Free energy of the spin-½ Heisenberg ferromagnet on the triangle-centred kagome lattice at T = 6

The infinite triangle-centred kagome lattice has sites A to E in each cell (x,y). The bonds are A–B, A–C(−1,0), A–E(0,−1), B–C, B–C(−1,0), B–D, B–E, B–E(0,−1), C–D, C–E, C–E(1,−1), D–E and their translates, where a bare letter means cell 0. Each site has Pauli matrices σ = (X, Y, Z), and H is the sum of −σᵢ·σⱼ over bonds. Bound f = −T ln tr e^(−H/T) per site.

Bounds are rounded outwards (lower ones down, upper ones up). Gaps and their scale Δ come from the printed numbers, and Δ is rounded up.

Cover the lattice with copies of a tile of N sites. The product of their Gibbs states gives Nf ≤ −T ln tr e^(−H_tile/T) + ⟨cut bonds⟩ (Gibbs–Bogoliubov). For a lower bound, put bonds related by H's symmetries in one class, and divide each coupling in the tile by the share of its class that the tiles keep. H is then the mean of that tiling's symmetric images, and as f is concave in H, Nf is at least the scaled tile's free energy.

The tile 1 = A, 2 = B, 3 = C, 4 = D, 5 = E has these levels.
total spin 1/2: 1, 3 (×2), 7 (×2)
total spin 3/2: −5, 1 (×2), 3
total spin 5/2: −7
The trace is 6e^(7/6) + 4e^(5/6) + 10e^(−1/6) + 8e^(−1/2) + 4e^(−7/6) ≈ 43.034, and the cut bonds average zero, so f ≤ −4.5143. Scaling 1–2, 2–4, 3–4, 4–5 by 3/2 and 2–3, 2–5, 3–5 by 2 makes the trace 6e^(2) + 4e^(1.48) + 4e^(−0.03) + 2e^(−0.36) + 4e^(−1/2) + … ≈ 73.39, so f ≥ −5.1550.

These are the bounds from the most compact tiles found, with times that leave out that search.
N | bonds kept | f ≥ | f ≤ | time
5 | 7 of 12 | −5.1550 | −4.5143 | 0.04 s
10 | 16 of 24 | −5.0285 | −4.5604 | 0.2 s

Now order the sites by y, then x, then letter. Give each a shield, a few earlier sites, and let h be its bonds to earlier sites. By strong subadditivity, f is at least the mean over sites of ⟨h⟩ − T[S(site and shield) − S(shield)]. Each term alone is at least −T ln λmax(R), where R is e^(−h/T) traced over the site.
A has the earlier neighbours C(−1,0), E(0,−1), and R has eigenvalues 2.000, 2.203 (×3). Its shield then grows by E(1,−1), E(−1,0), E(2,−1), E(−2,0).
B has the earlier neighbours A, C(−1,0), E(0,−1), and R has eigenvalues 2.075 (×4), 2.387 (×4). Its shield then grows by E(1,−1), E(−1,0), E(2,−1).
C has the earlier neighbours B, E(1,−1), and R has eigenvalues 2.000, 2.203 (×3). Its shield then grows by E(2,−1), E(−1,0), E(3,−1), E(−2,0).
D has the earlier neighbours C, B, and R has eigenvalues 2.000, 2.203 (×3). Its shield then grows by E(−1,0), E(2,−1), E(−2,0), E(1,−1).
E has the earlier neighbours D, C, B, and R has eigenvalues 2.075 (×4), 2.387 (×4). Its shield then grows by E(−1,0), E(2,−1), E(−2,0).
So −(6/5) ln(2.203 × 2.387 × 2.203 × 2.203 × 2.387) gives f ≥ −4.94. The Markov entropy decomposition instead minimizes that mean over density matrices that agree wherever their images under H's symmetries overlap, with shields grown to k sites. Its gap to the best tiling's f ≤ −4.5604 is given relative to Δ = 0.622, the most that the best lower bound lets f lie below −T ln 2.
k | unknown averages | f ≥ | gap/Δ | time
2 | 5 | −4.8231 | 42% | 0.3 s
3 | 21 | −4.8081 | 40% | 0.4 s
4 | 78 | −4.7829 | 36% | 1 s
5 | 386 | −4.7819 | 36% | 5 s
6 | 1204 | −4.7806 | 35% | 28 s

These are some uncertified averages in the density matrices that attain those bounds, with a dash where none of them holds the sites.
average | k = 2 | k = 3 | k = 6
⟨XX⟩ on A, B | 0.176 | 0.171 | 0.170
⟨XX⟩ on B, C | 0.189 | 0.184 | 0.168
⟨ZZ⟩ on A, E(1,−1) | – | 0.053 | 0.009
⟨ZZ⟩ on C(−1,0), E(1,−1) | – | 0.041 | 0.009
⟨ZZ⟩ on E(0,−1), E(1,−1) | – | 0.131 | 0.014
⟨ZZ⟩ on B, E(1,−1) | 0.333 | 0.265 | 0.038
⟨ZZ⟩ on B, E(2,−1) | – | 0.079 | 0.002

For comparison, the high-temperature series −T ln 2 − (18/5)T⁻¹ − (12/5)T⁻² + 12T⁻³ is no bound. It is set beside the bounds on f here.
T | k = 4 ≥ | tiles ≤ | series
24 | −16.790 | −16.737 | −16.789
12 | −8.630 | −8.521 | −8.627
6 | −4.783 | −4.560 | −4.770
3 | −3.215 | −2.796 | −3.102
3/2 | −2.705 | −2.090 | −0.951